Bosons with pair hopping on the zigzag chain at filling 1

Each site of the infinite zigzag chain (short bonds join i to i + 1, and long bonds i to i + 2) holds any number of bosons, n = b†b. A site has 2 short bonds and 2 long bonds.
H = −Σ_short K_ij − ½ Σ_long K_ij + Σ u_i, with K_ij = b_i†b_j + (3/2)b_i†²b_j² + h.c. and u = 15n(n − 1).
Bound e, the lowest energy per site at mean density ⟨n⟩ = 1.

Bounds and percentage ranges are rounded outwards (lower ends down, upper ends up). Gaps and other percentages come from the printed numbers.

Anderson's bound writes H as a sum of overlapping cluster Hamiltonians h, each at least its lowest level. A chemical potential handles the density: replacing u by v = u − 1.5n shifts e by −1.5. Each h conserves N = Σ n, so small N can be diagonalized (levels at or near the minimum are rounded down, to certified floors). For the tail of large N, h is bounded by a sum of one-site floors, since K_ij ≤ κ_i + κ_j with κ = −½n + (3/2)n².
A short bond has h = −K₁₂ + (1/3)(v₁ + v₂). On |1, 1⟩, |2, 0⟩ (symmetrized) it is [−1, −2; −2, 6]. For N = 0…2 the lowest levels are 0, −1.5, −1.53113. For whole n the floor is 3.5n² − 5n ≥ 5n − 6.5 on each end, so h ≥ 5N − 13, which is at least 2 from N = 3 on.
A long bond has 1/2 times the h of a short bond.
So e ≥ 1.5 − 1.53113 − 0.76557 ≥ −0.7967.

For the star of bonds around a site, let h be 0.78u − 10.28n at the centre, plus the mean of 0.16u − 1.02n − K over its 2 short neighbours, plus the mean of 0.06u − 0.01n − 0.5K over its 2 long neighbours. For N = 0…8 the lowest levels are 0, −10.3429, −10.994, −11.5107, −11.5636, −11.56528, −10.8404, −10.0045, −8.8376, and none is below −7.5024 from there to N = 18. For whole n the floor is 9.45n² − 21.23n ≥ 0.7n − 12.48 on the centre, 0.45n² − 1.46n ≥ 0.7n − 2.52 on each of 2 tips and 0.075n² − 0.33n ≥ 0.7n − 3.535 on each of 2 tips, so h ≥ 0.7N − 24.59, which is at least −11.29 from N = 19 on. The stars add up to H with u replaced by u − 11.31n, so e ≥ 11.31 − 11.56528 ≥ −0.2553.

Trial states bound e from above. The best Gutzwiller product of one-site states that was found has n = 1. On-site energy 0 and hopping 0 give e ≤ 0.0000. Products of clusters of 2 sites, holding 1/2 of the short bonds, give −0.0736. A pair gas starts from n = 1 everywhere, with energy 0. Exciting a bond to (|2, 0⟩ + |0, 2⟩)/√2 costs Δ = 30, with matrix element τ = 2 and 1 on short and long bonds. Let ψ be the square root of a distribution that excites disjoint bonds with weight y² each, y = 0.066 and 0.033. As ψ ≥ 0 and no off-diagonal element of H is positive, other hops can be dropped, and a bond that is excited with probability w adds at most w(Δ − 2τ/y). The monomer–dimer recursion gives w ≥ 0.004281 and 0.001066. With 1 and 1 bonds per site that adds at most −0.1636, so e ≤ −0.1636. Matrix-product states of bond dimension 2, 4, 8 and 12 give −0.1009, −0.2131, −0.2220 and −0.2220.

In the table, a cluster's bonds first have equal weights within a class, each with its share of its ends. Then each u, n and bond gets its own weight. The chemical potential is optimized for every entry. Sectors up to the listed N (lower for a row's smaller clusters) are certified one by one, on symmetric states, which hold the lowest level by Perron–Frobenius. A double star is a bond and every bond that touches it. A star's rim is the bonds among its tips. 'With all neighbours' adds every adjacent site, and all bonds among them. An asterisk means that the tail's floor is reached, so a higher N could do better. Gaps from the reweighted bounds to −0.2220 are relative to T = 0.532, the size of the hopping energy in the matrix-product state.
clusters | sites | N ≤ | states in the largest sector | e ≥ (equal) | e ≥ (reweighted) | gap | seconds
bonds | 2, 2 | 24 | 13 | −0.7967 | −0.7967 | 108% | 0.2
triangles | 3 | 6 | 16 | −0.4504 | −0.4504 | 43% | 0.05
two triangles on one bond | 4 | 8 | 85 | −0.3383 | −0.3104 | 17% | 0.1
stars | 5 | 19 | 2640 | −0.3238 | −0.2550* | 6.2% | 4
stars with their rims | 5 | 19 | 4455 | −0.2958 | −0.2508 | 5.4% | 4
6 consecutive sites | 6 | 23 | 49140 | −0.2781 | −0.2375* | 2.9% | 57
double stars | 6, 7 | 19 | 88660 | −0.2876 | −0.2348* | 2.4% | 140
triangles with all neighbours | 7 | 19 | 88660 | −0.2679 | −0.2312* | 1.7% | 110
bonds with all neighbours | 6, 7 | 19 | 88660 | −0.2724 | −0.2315* | 1.8% | 130
8 consecutive sites | 8 | 17 | 173052 | −0.2611 | −0.2293* | 1.4% | 200

For the 8 consecutive sites, leaving the weights of n, of u or of the bonds unoptimized gives −0.2452, −0.2555 or −0.2551. With all weights free, also making equivalent sites agree on every P(n) up to n = 4 gives −0.2249. Thus −0.2249 ≤ e ≤ −0.2220, and the Gutzwiller bound is too high by 41% to 43% of T.

With the hopping scaled by s, using reweighted stars with their rims (the Gutzwiller bound stays at 0):
s | e ≥
1/4 | −0.0113
1/2 | −0.0492
3/4 | −0.1234
5/4 | −0.4647
As e is concave in s, the true hopping energy at s = 1 is at least (−0.4647 + 0.222)/0.25 = −0.9708 and at most (−0.222 + 0.1234)/0.25 = −0.3944.